Casimir bounds for Cr₁₀ as a supertetrahedron

All 10 sites are Cr³⁺ (s = 3/2). H = Σ J Sᵢ·Sⱼ over 24 bonds (model values, cm⁻¹):
J = 6 on 5–6, 5–7, 5–8, 5–9, 6–7, 6–8, 6–10, 7–9, 7–10, 8–9, 8–10, 9–10
J = 4 on 1–5, 1–6, 1–7, 2–5, 2–8, 2–9, 3–6, 3–8, 3–10, 4–7, 4–9, 4–10
Bound E₀, the lowest of its 1,048,576 energies, by splitting H into solvable pieces.

Bounds are rounded outwards (lower ones down, upper ones up). Gaps, the slack and its shares come from the printed numbers.

If H is a sum of pieces, E₀ is at least the sum of their lowest eigenvalues. S(A) sums the spins on the sites A, so S(A)² = Σ s(s+1) + 2Σ Sᵢ·Sⱼ. Two such spins of sizes a and b, coupled to c (written a ⊗ b → c), have S(A)·S(B) = [c(c+1) − a(a+1) − b(b+1)]/2. Images are under the 24 symmetries generated by (3 4)(6 7)(8 9), (2 3)(5 6)(9 10) and (1 2)(6 8)(7 9).

Minimizing each bond, E₀ ≥ −12×4×(3/2)×(3/2 + 1) − 12×6×(3/2)×(3/2 + 1) = −450. That would need S₅·S(1,2,6,7,8,9) = −6×3.75 = −22.5, below its minimum −15.

A star is a site with some of its neighbours. A linear program shares the couplings among stars:
  3 S₅·S(1,2,6,7,8,9) ≥ −3×(3/2)×(9 + 1) = −45 [6 images]
  S₁·S(5,6,7) ≥ −(3/2)×(9/2 + 1) = −8.25; likewise S₂·S(5,8,9), S₃·S(6,8,10) and S₄·S(7,9,10)
Pairs in several pieces get their full J: 3 + 1 = 4 on 1–5; 2×3 = 6 on 5–6 (and pairs equivalent by symmetry). So E₀ ≥ −6×45 − 4×8.25 = −303. No weights do better: ⟨Sᵢ·Sⱼ⟩ = −2.75 on 1–5, 1–6, 1–7, 2–5, 2–8, 2–9, 3–6, 3–8, 3–10, 4–7, 4–9, 4–10; −2.375 on 5–6, 5–7, 5–8, 5–9, 6–7, 6–8, 6–10, 7–9, 7–10, 8–9, 8–10, 9–10 obeys all such inequalities at this energy. But it makes S(1,5,6,7)² = 15 + 2×(−3×2.75 − 3×2.375) = −15.75, below its minimum 0.

Adding triangles and tetrahedra:
  2 S(1,5,6,7)² ≥ 0; likewise S(2,5,8,9)², S(3,6,8,10)² and S(4,7,9,10)²
  S(5,6,8)² ≥ (1/2)×(3/2) = 0.75; likewise S(5,7,9)², S(6,7,10)² and S(8,9,10)²
Pairs in several pieces get their full J: 4 + 2 = 6 on 5–6 (and pairs equivalent by symmetry). Subtract the squares' s(s+1) terms, 44×3.75 = 165. So E₀ ≥ 4×0.75 − 165 = −162. Bicliques such as S(5,10)·S(6,7,8,9) gain nothing.

S(A)², S(B)² and S(A)·S(B) commute, so mixed pieces are solvable too, bonded or not:
  1.45 S₅·S(1,2,6,7,8,9) + 0.275 S(1,2,6,7,8,9)² is least at 3/2 ⊗ 3 → 3/2: 1.45×(−6) + 0.275×12 = −5.4 [6 images]
  0.45 S(5,6,7)·S(1,8,9,10) + 0.45 S(5,6,7)² + 0.1 S(1,8,9,10)² is least at 1/2 ⊗ 1 → 1/2: 0.45×(−1) + 0.45×0.75 + 0.1×2 = 0.0875 [4 images]
  −0.6 S(1,5,6)·S(4,9,10) + 0.25 S(1,5,6)² + 0.25 S(4,9,10)² is least at 9/2 ⊗ 9/2 → 9: −0.6×20.25 + 0.25×24.75 + 0.25×24.75 = 0.225 [6 images]
  −0.1 S₁·S(8,9,10) + 0.05 S(8,9,10)² is least at 3/2 ⊗ 3/2 → 3: −0.1×2.25 + 0.05×3.75 = −0.0375 [4 images]
  0.05 S₁·S₂ ≥ −0.05×(3/2)×(3/2 + 1) = −0.1875; likewise S₁·S₃, S₁·S₄, S₂·S₃, S₂·S₄ and S₃·S₄
  −1.6 S₅·S₁₀ ≥ −1.6×(3/2)×(3/2) = −3.6; likewise S₆·S₉ and S₇·S₈
Pairs in several pieces get their full J: 0.55 + 0.05 − 0.6 = 0 on 1–2; 1.45 + 2×0.55 + 2×0.5 + 0.45 = 4 on 1–5; 2×0.55 + 0.2 − 0.1 − 2×0.6 = 0 on 1–8; 2×1.45 + 0.9 + 2×0.55 + 0.5 + 2×0.45 + 0.2 + 0.1 − 0.6 = 6 on 5–6; 4×0.55 + 4×0.45 − 4×0.6 − 1.6 = 0 on 5–10 (and pairs equivalent by symmetry). Subtract the squares' s(s+1) terms, 26.5×3.75 = 99.375. So E₀ ≥ −6×5.4 + 4×0.0875 + 6×0.225 − 4×0.0375 − 6×0.1875 − 3×3.6 − 99.375 = −142.15.

Any state's mean energy bounds E₀ from above. A collinear state with 3, 4, 5, 7, 8 down frustrates 1–6, 2–9, 3–8, 4–7, 5–7, 5–8, 6–10, 9–10 and gives −8×13.5 − 8×9 + 4×9 + 4×13.5 = −90. In a coupled state Sᵢ acts as gᵢS(A) (projection theorem), with g = 1 at first. Joining A to B adds the energy K times the product S(A)·S(B), where K = Σ J gᵢgⱼ over the bonds between them:
  Align S(1,4) to 3: g = 1/2.
  Align S(2,3) to 3: g = 1/2.
  Align S(5,10) to 3: g = 1/2.
  Align S(6,9) to 3: g = 1/2.
  S(1,4) with S₇, 3 ⊗ 3/2 → 3/2: product (3.75 − 12 − 3.75)/2 = −6, K = 2×4×(1/2) = 4, energy −24; g scales by (12 − 6)/3.75 = 8/5 and −3/5.
  S(2,3) with S₈, 3 ⊗ 3/2 → 3/2: product (3.75 − 12 − 3.75)/2 = −6, K = 2×4×(1/2) = 4, energy −24; g scales by (12 − 6)/3.75 = 8/5 and −3/5.
  S(5,10) with S(6,9), 3 ⊗ 3 → 0: product (0 − 12 − 12)/2 = −12, K = 4×6×(1/2)×(1/2) = 6, energy −72.
  S(1,4,7) with S(2,3,8), 3/2 ⊗ 3/2 → 0: product (0 − 3.75 − 3.75)/2 = −3.75, K = 0, energy 0.
So E₀ ≤ −2×24 − 72 = −120, with S = 0.

method | certified E₀ | relative gap to −124.15
24 bonds | ≥ −450.00 | 262%
+ 358 stars | ≥ −303.00 | 144%
+ 24 triangles and tetrahedra | ≥ −162.00 | 30%
+ 66 bicliques | ≥ −162.00 | 30%
29 pieces as above | ≥ −142.15 | 14%
best mixed pieces found (<0.1 s) | ≥ −140.64 | 13%
SDP, ⟨O†O⟩ ≥ 0 for O linear in the spins (5 moments, <0.1 s) | ≥ −155.01 | 25%
SDP, O quadratic (69 moments, 0.1 s) | ≥ −128.67 | 3.6%
collinear | ≤ −90.00 | 28%
coupled | ≤ −120.00 | 3.3%
matrix-product state (80 multiplets kept, S = 0, 4 s) | ≤ −124.15 | 0

Uncertified ⟨Sᵢ·Sⱼ⟩, averaged over images, in the matrix-product state (coupled state in brackets): −0.84 (−1.00) on 1–5, −1.16 (−1.00) on 5–6. The last split's slack, −124.15 + 142.15 = 18, divides among its pieces by how far their means in that state (from unrounded correlations) exceed their minima:
piece | mean | minimum | share with images
−0.6 S(1,5,6)·S(4,9,10) + 0.25 S(1,5,6)² + 0.25 S(4,9,10)² | 1.68 | 0.225 | 49%
−1.6 S₅·S₁₀ | −2.2 | −3.6 | 23%
0.45 S(5,6,7)·S(1,8,9,10) + 0.45 S(5,6,7)² + 0.1 S(1,8,9,10)² | 0.67 | 0.0875 | 13%
1.45 S₅·S(1,2,6,7,8,9) + 0.275 S(1,2,6,7,8,9)² | −5.12 | −5.4 | 9%
0.05 S₁·S₂ | −0.05 | −0.1875 | 5%
−0.1 S₁·S(8,9,10) + 0.05 S(8,9,10)² | 0.032 | −0.0375 | 2%
Rounding makes the shares total 101%.